Which solvable potential comes closest to a donor with a Gaussian central cell in two dimensions?

In the continuum in two dimensions, H = −½∇² + V(r) in atomic units, with V(r) = −1/r − 8e^(−4r²). With n radial nodes, bound the levels (n = 0, m = 0), (n = 0, |m| = 2), (n = 1, |m| = 1) and (n = 2, m = 0) by pointwise comparison with solvable potentials. Errors, in brackets, are relative to the binding energy.

Bounds are rounded outwards (lower ones down, upper ones up). Errors and the gap come from the printed numbers.

Let U be V plus the centrifugal term. If U − W ≥ c everywhere, min–max puts each level above c plus W's level, and U − W ≤ c puts it below. Each c is proved in interval arithmetic, for rounded parameters. Only some of the forms tried are listed. On each side the last is the best, leaving aside any that barely improves on a simpler one. Errors are measured from the middle of the node count's interval.

For n = 0, m = 0, U = −1/r − 8e^(−4r²) − 0.125/r², and a validated node count gives −6.866 < E < −6.865.
- The Coulomb form, W = ½[s(s − 1)/r² − b/r], has the level ½[−b²/(2n + 2s)²]. With s = 0.5 and b = 2.7: W = −0.125/r² − 1.35/r and U − W ≥ −5.085, tightest at r ≈ 0.18. Adding ½[−(2.7/1)²] ≈ −3.645 gives E ≥ −8.73 (27%).
- From below, the search found no gain from moving s away from 0.5 in the Coulomb form.
- The oscillator form, W = ½[s(s − 1)/r² + b²r²], has the level ½[b(4n + 2s + 1)]. With s = 0.5 and b = 7.72: W = −0.125/r² + 29.7992r² and U − W ≤ −11.403, tightest at r ≈ 0.36. Adding ½[7.72·2] ≈ 7.720 gives E ≤ −3.68 (46%).
- The Pöschl–Teller form, W = ½[α²s(s − 1)/sinh²(αr) − α²b(b + 1) sech²(αr)], has the level ½[−α²(b − s − 2n)²] if b > s + 2n. With α = 2.3, s = 0.5 and b = 1.87: W = −0.66125/sinh²(2.3r) − 14.1954505 sech²(2.3r) and U − W ≤ 0.006, tightest at r ≈ 0.29 and ∞. Adding ½[−(2.3·1.37)²] ≈ −4.964 gives E ≤ −4.95 (28%).
- From above, the search found no gain from moving s away from 0.5 in the oscillator form.
The gap is 55%. This is how far the two best curves lie from U:
r | 0.038 | 0.12 | 0.27 | 0.5 | 0.81
probability inside r | 2% | 16% | 51% | 85% | 98%
Coulomb, below | 6.34 | 0.45 | 0.40 | 2.84 | 4.94
Pöschl–Teller, above | 20.41 | 2.94 | 0.02 | 0.42 | 0.64

For n = 0, |m| = 2, U = −1/r − 8e^(−4r²) + 1.875/r², and a validated node count gives −0.080181 < E < −0.080180.
- Kratzer, with s = 1.99 and b = 1.38: W = 0.98505/r² − 0.69/r and U − W ≥ −0.027, tightest at r ≈ 5.7. Adding ½[−(1.38/3.98)²] ≈ −0.06011 gives E ≥ −0.0872 (8.8%).
- Pöschl–Teller, with α = 0.17, s = 1.69 and b = 2.8: W = 0.016850145/sinh²(0.17r) − 0.153748 sech²(0.17r) and U − W ≥ −0.06523, tightest at r ≈ 3.3 and 8.5. Adding ½[−(0.17·1.11)²] ≈ −0.01780 gives E ≥ −0.0831 (3.6%).
- Oscillator, with s = 2.5 and b = 0.0365: W = 1.875/r² + 0.000666125r² and U − W ≤ −0.16505, tightest at r ≈ 9.1. Adding ½[0.0365·6] ≈ 0.10950 gives E ≤ −0.0555 (31%).
- Pöschl–Teller, with α = 0.11, s = 2.5 and b = 5.74: W = 0.0226875/sinh²(0.11r) − 0.23405998 sech²(0.11r) and U − W ≤ 0.00006, tightest at r ≈ 7.2 and ∞. Adding ½[−(0.11·3.24)²] ≈ −0.06351 gives E ≤ −0.0634 (21%).
- Coulomb, with s = 2.5 and b = 2: W = 1.875/r² − 1/r and U − W ≤ 0, tightest at r = ∞. Adding ½[−(2/5)²] ≈ −0.080000 gives E ≤ −0.08000 (0.23%).

For n = 1, |m| = 1, U = −1/r − 8e^(−4r²) + 0.375/r², and a validated node count gives −0.1178 < E < −0.1177.
- The Eckart form, W = ½[s(s − 1)α²/sinh²(αr) − bα coth(αr)], has the level ½[−b²/(2n + 2s)² − α²(n + s)²] if b > 2α(n + s)². With α = 0.43, s = 1.43 and b = 5.85: W = 0.056847505/sinh²(0.43r) − 1.25775 coth(0.43r) and U − W ≥ 1.1026, tightest at r ≈ 0.41 and 4.6. Adding ½[−(5.85/4.86)² − 1.0449²] ≈ −1.2704 gives E ≥ −0.168 (43%).
- Coulomb, with s = 1.5 and b = 2: W = 0.375/r² − 1/r and U − W ≤ 0, tightest at r = ∞. Adding ½[−(2/5)²] ≈ −0.0800 gives E ≤ −0.080 (32%).

For n = 2, m = 0, U = −1/r − 8e^(−4r²) − 0.125/r², and a validated node count gives −0.09753 < E < −0.09752.
- Eckart, with α = 0.42, s = 0.5 and b = 6.24: W = −0.02205/sinh²(0.42r) − 1.3104 coth(0.42r) and U − W ≥ 1.1452, tightest at r ≈ 0.39 and 4.6. Adding ½[−(6.24/5)² − 1.05²] ≈ −1.330002 gives E ≥ −0.1849 (90%).
- Coulomb, with s = 0.5 and b = 2: W = −0.125/r² − 1/r and U − W ≤ 0, tightest at r = ∞. Adding ½[−(2/5)²] ≈ −0.08000 gives E ≤ −0.0800 (18%).

By these comparisons, the step from (n = 1, |m| = 1) up to (n = 2, m = 0) is between −0.11 and 0.09, which leaves their order open.